A Landau-level droplet of six spin-polarized fermions at L = 37 with V₁, V₃ and V₅ repulsion: bounds from smaller clusters

Six spin-polarized fermions in the plane are restricted to one Landau level, with orbitals of angular momentum 0, 1, 2, … and total angular momentum L = 37, which leaves 391 states. A pair of relative angular momentum m (odd) has the energy V_m = 1 at m = 1, 0.5 at m = 3, 0.25 at m = 5 and 0 beyond. Bound the least interaction energy E.

Bounds are rounded outwards (lower ones down, upper ones up), the certificate's constant down, and the first term of each S(x) up. Gaps come from the printed numbers.

The energy is Σ V_m n_m, where n_m ≥ 0 is the mean number of pairs with that m, so conditions on the n_m bound it from below. The m of the 15 pairs sum to 6/2 times the part of L that isn't in the centre of mass, so Σ m n_m ≤ 6·37/2 = 111, a mean m ≤ 37/5. That allows n₇ = 15, so it gives only E ≥ 0.

The guiding-centre structure factor at wave number √x is a mean square. Averaged over directions, that says S(x) = 3 exp(x/2) + Σ n_m L_m(x) ≥ 0, with Laguerre's L_m. With the first term rounded up, that optimum has S(0.5) ≈ 3.86 + 15·(−0.518) ≈ −3.9. Imposing it at 19 points up to x = 5 gives 2.51, at n₁ ≈ 2.11, n₃ ≈ 0.805, n₇ ≈ 9.35 and n₁₅ ≈ 2.74 (rounded afterwards). The rounded certificate is V_m ≥ 0.7243 − 0.0485 m + 0.71 L_m(0.5) + 0.0104 L_m(4) for m = 1, 3, …, 37, so E ≥ 15·0.7243 − 0.0485·111 − 0.71·3.86 − 0.0104·22.17 ≥ 2.50. The unrounded certificate, which isn't printed, proves the stronger 2.51.

Clusters give another bound. Let e_k(M) be the least energy of k particles with angular momentum M. Any k of the six have the same energy per pair as the whole, and a mean internal M ≤ 37(k − 1)/5, so the lower convex hull of e_k over all M ≤ 37 bounds that energy. Only M near the mean are listed, but the hull also takes in the others, bounded by diagonalization or by the hull for k − 1.
k = 3, mean M ≤ 74/5: for M = 10 to 19, e₃ ≥ 0.9606, 0.812, 0.4657, 0.4657, 0.4657, 0.1751, 0.1751, 0.1751, 0.0368, 0.0368. The hull rests on M = 12 and 15, so E ≥ (15/3)·[(1/15)·0.4657 + (14/15)·0.1751] ≥ 0.97.
k = 4, mean M ≤ 111/5: for M = 18 to 27, e₄ ≥ 1.3793, 1.3793, 1.2981, 1.1663, 0.8864, 0.8864, 0.8183, 0.8183, 0.5164, 0.5164. The hull rests on M = 22 and 26, so E ≥ (15/6)·[(19/20)·0.8864 + (1/20)·0.5164] ≥ 2.16.
k = 5, mean M ≤ 148/5: for M = 25 to 34, e₅ ≥ 2.5892, 2.5892, 2.4544, 2.2826, 2.1732, 1.9349, 1.9266, 1.8812, 1.7071, 1.5737. The hull rests on M = 25 and 30, so E ≥ (15/10)·[(2/25)·2.5892 + (23/25)·1.9349] ≥ 2.98.

From above, the best single configuration, in the orbitals 2, 5, 6, 7, 8, 9, has n₁, n₃, …, n₁₅ ≈ 2.93, 1.71, 1.91, 2.12, 1.91, 1.52, 1.57, 0.96 and, from all its unrounded n_m, E ≤ 4.26. Diagonalization gives 1.78, 2.31, 2.22, 2.61, 2.24, 1.47, 0.89, 0.63 and E ≤ 3.49.
bound | largest matrix | E ≥ | gap/3.49 | time
pairs | 1 | 0.00 | 100% | –
pairs and S(x) | 1 | 2.51 | 28% | 10 ms
k = 3 | 30 | 0.97 | 72% | 10 ms
k = 4 | 185 | 2.16 | 38% | 30 ms
k = 5 | 480 | 2.98 | 15% | 0.1 s

For L = 34 to 39, the best of these methods, rerun at each L, put E in [3.45, 4.03], [3.29, 3.81], [3.13, 3.68], [2.98, 3.49], [2.84, 3.46], [2.72, 3.23].